Handy–Bessis bounds for the potential −0.5/r + 2r² + 0.25r³ (four dimensions, ℓ = 1)

A particle in four dimensions has H = ½p² + V(r), with V = −0.5/r + 2r² + 0.25r³ and ħ = m = 1. Its angular momentum is ℓ = 1. Bound the lowest level of this sector, E₀.

Bounds, including derived ones, are rounded outwards (lower ones down, upper ones up). Widths and widening factors come from the printed numbers.

The reduced radial function u obeys −0.5u″ + Uu = Eu, with U = 1.875r⁻² − 0.5r⁻¹ + 2r² + 0.25r³, and vanishes at the origin like r^(5/2). The lowest state has no node, so μₜ = ∫rᵗ Gu dr, with G = r^(5/2), are the moments of a positive measure. For a test function Gh, (H − E)Gh = GR with
  R = −0.5h″ − 2.5r⁻¹h′ + (0.25r³ + 2r² − 0.5r⁻¹ − E)h.
At E = E₀, ∫GRu dr = 0. Taking h = rᵗ gives
  0.25μₜ₊₃ + 2μₜ₊₂ − Eμₜ − 0.5μₜ₋₁ − 0.5t(t + 4)μₜ₋₂ = 0
With μ₀ = 1, in terms of E, μ₁, μ₋₁ and μ₂,
  μ₃ = 4E + 2μ₋₁ − 8μ₂
  μ₄ = 2 − 32E + 4Eμ₁ − 6μ₋₁ + 64μ₂
  μ₅ = 8 + 256E + 2μ₁ − 32Eμ₁ + 48μ₋₁ − 512μ₂ + 4Eμ₂
  μ₆ = −64 − 2048E + 16E² + 26μ₁ + 256Eμ₁ − 384μ₋₁ + 8Eμ₋₁ + 4098μ₂ − 64Eμ₂

Their Hankel matrix must be positive, also when weighted by r⁻¹. For instance,
  μ₁μ₃ − μ₂² = 4Eμ₁ − 8μ₁μ₂ + 2μ₁μ₋₁ − μ₂² ≥ 0
  μ₂μ₄ − μ₃² = −16E² + 2μ₂ + 32Eμ₂ − 16Eμ₋₁ + 4Eμ₁μ₂ + 26μ₂μ₋₁ − 4μ₋₁² ≥ 0
Where that fails, some h has R > 0, which the integral above forbids at E₀. At E = 4.7,
  h = r³ + 1000r² − 3800r + 3880
  h′ = 3r² + 2000r − 3800
  h″ = 6r + 2000
  R = 0.25r⁶ + 252r⁵ + 1050r⁴ − 6634.7r³ + 3059.5r² + 17349.5r − 22336 + 7560r⁻¹
R is positive for r > 0, with minimum 63 at r ≈ 0.777. As h > 0 too, the local energy E + R/h exceeds E, and E₀ > 4.7 (Barta).
At E = 6.06,
  h = r⁷ + 60r⁶ − 800r⁵ + 3930r⁴ − 9300r³ + 10190r² − 2773r − 2080
  h′ = 7r⁶ + 360r⁵ − 4000r⁴ + 15720r³ − 27900r² + 20380r − 2773
  h″ = 42r⁵ + 1800r⁴ − 16000r³ + 47160r² − 55800r + 20380
  R = 0.25r¹⁰ + 17r⁹ − 80r⁸ − 623.56r⁷ + 5170.9r⁶ − 11273r⁵ − 5529.05r⁴ + 66327r³ − 124141.4r² + 109359.38r − 47148.7 + 7972.5r⁻¹
R is positive for r > 0, with minimum 1.9 at r ≈ 1.34. Here h changes sign at r ≈ 2.23. Kept only where h < 0, so that hR < 0, the test function is a trial state of energy below E, so E₀ < 6.06.
The table has the best bounds found as more moments are used, each with an exactly checked h. Diagonalization guides the search for E. The interval's width is relative to the first excitation energy in this sector, E₁ − E₀ ≈ 4.60.

moments up to | matrix size | E₀ | width | seconds
r⁴ | 3 | none | — | 0.01
r⁶ | 4 | ≥ 4.7 | — | 0.02
r⁸ | 5 | [5.73, 8.4] | 0.58 | 0.03
r¹⁰ | 6 | [5.82, 6.04] | 0.048 | 0.03
r¹² | 7 | [5.946, 5.983] | 0.0080 | 0.04
r¹⁴ | 8 | [5.9696, 5.980] | 0.0023 | 0.05
r¹⁶ | 9 | [5.9701, 5.97152] | 3.1×10⁻⁴ | 0.06
r²⁰ | 11 | [5.9711328, 5.971168] | 7.7×10⁻⁶ | 0.09
r²⁴ | 13 | [5.97113750, 5.97113818] | 1.5×10⁻⁷ | 0.1

With moments up to r¹⁰: leaving out the matrix weighted by r⁻¹ widens the interval to [2.7, 10.6], by a factor of 36. Any positive factor may multiply both the measure and the test function, which changes the recursion. With moments up to r¹⁰, and factors scaled to the diagonalized state's size:

factor | E₀ | width
exp(−r) | [5.91, 6.007] | 0.021
exp(−3r) | [5.930, 5.983] | 0.012
exp(−7r) | [5.91, 6.05] | 0.030
exp(−0.5r²) | [5.9664, 5.9740] | 0.0017
exp(−r²) | [5.97106, 5.971144] | 1.8×10⁻⁵
exp(−3r²) | ≤ 6.42 | —

With the factor exp(−r²),
  R = −0.5h″ + (2r − 2.5r⁻¹)h′ + (0.25r³ + 6 − 0.5r⁻¹ − E)h
  0.25μₜ₊₃ + [2(t + 3) − E]μₜ − 0.5μₜ₋₁ − 0.5t(t + 4)μₜ₋₂ = 0
At E = 5.9,
  h = r³ − 4r² − 40r + 190
  h′ = 3r² − 8r − 40
  h″ = 6r − 8
  R = 0.25r⁶ − r⁵ − 10r⁴ + 53.6r³ − 16.9r² − 92.5r + 63 + 5r⁻¹
R is positive for r > 0, with minimum 0.86 at r ≈ 1.08. Also h > 0, so E₀ > 5.9.
At E = 5.98,
  h = r³ + 100r² + 260r − 1840
  h′ = 3r² + 200r + 260
  h″ = 6r + 200
  R = 0.25r⁶ + 25r⁵ + 65r⁴ − 453.98r³ + 401.5r² + 464.7r − 766.8 + 270r⁻¹
R is positive for r > 0, with minimum 1.9 at r ≈ 0.804. Here h changes sign at r ≈ 3.15, so E₀ < 5.98.

moments up to | E₀ with this factor | width | seconds
r⁴ | ≤ 14.7 | — | 0.02
r⁶ | [5.91, 5.979] | 0.015 | 0.02
r⁸ | [5.97095, 5.9728] | 4.0×10⁻⁴ | 0.03
r¹⁰ | [5.97106, 5.971144] | 1.8×10⁻⁵ | 0.03
r¹² | [5.97113764, 5.9711403] | 5.8×10⁻⁷ | 0.04
r¹⁴ | [5.97113766, 5.97113774] | 1.7×10⁻⁸ | 0.06

Perturbation theory about the Coulomb potential −7.5/r, whose lowest state is r^(5/2) exp(−3r), multiplies that state by 1 + h₁ + h₂ + …, with
  h₁ = (6048r − 980r² − 560r³ − 45r⁴)/2160
  h₂ = (2039181452r² − 756130480r³ − 306597375r⁴ + 54323640r⁵ + 27638100r⁶ + 3272400r⁷ + 127575r⁸)/587865600
Its partial sums, of the terms as rounded, compare with the best bounds on E₀ as follows.

order | energy term | sum | (sum − nearer bound)/(E₁ − E₀)
0 and 1 | 298/45 ≈ 6.622 | 6.622 | 0.14
2 | ≈ −1.213 | 5.409 | −0.12
3 | ≈ 1.714 | 7.123 | 0.25
4 | ≈ −8.429 | −1.306 | −1.6
5 | ≈ 80.431 | 79.125 | 16

Let E* be the lowest level for ℓ = 2. With test functions r^(7/2) exp(−r²) h,
  R = −0.5h″ + (2r − 3.5r⁻¹)h′ + (0.25r³ + 8 − 0.5r⁻¹ − E)h
  0.25μₜ₊₃ + [2(t + 4) − E]μₜ − 0.5μₜ₋₁ − 0.5t(t + 6)μₜ₋₂ = 0
  μ₃ = −32 + 4E + 2μ₋₁
  μ₄ = 2 − 40μ₁ + 4Eμ₁ + 14μ₋₁
  μ₅ = 32 + 2μ₁ − 48μ₂ + 4Eμ₂
At E = 8.2,
  h = r³ − 5r² − 20r + 110
  h′ = 3r² − 10r − 20
  h″ = 6r − 10
  R = 0.25r⁶ − 1.25r⁵ − 5r⁴ + 33.3r³ − 19.5r² − 47r + 28 + 15r⁻¹
R is positive for r > 0, with minimum 0.75 at r ≈ 1.24. Also h > 0, so E* > 8.2.
At E = 8.3,
  h = r³ + 2000r² + 3300r − 29200
  h′ = 3r² + 4000r + 3300
  h″ = 6r + 4000
  R = 0.25r⁶ + 500r⁵ + 825r⁴ − 7294.3r³ + 7399.5r² + 4596.5r − 8890 + 3050r⁻¹
R is positive for r > 0, with minimum 45 at r ≈ 1.50. Here h changes sign at r ≈ 3.08, so E* < 8.3.
Moments up to r¹⁴ put E* in [8.28334319, 8.28334329], and E* − E₀ in [2.31220545, 2.31220563].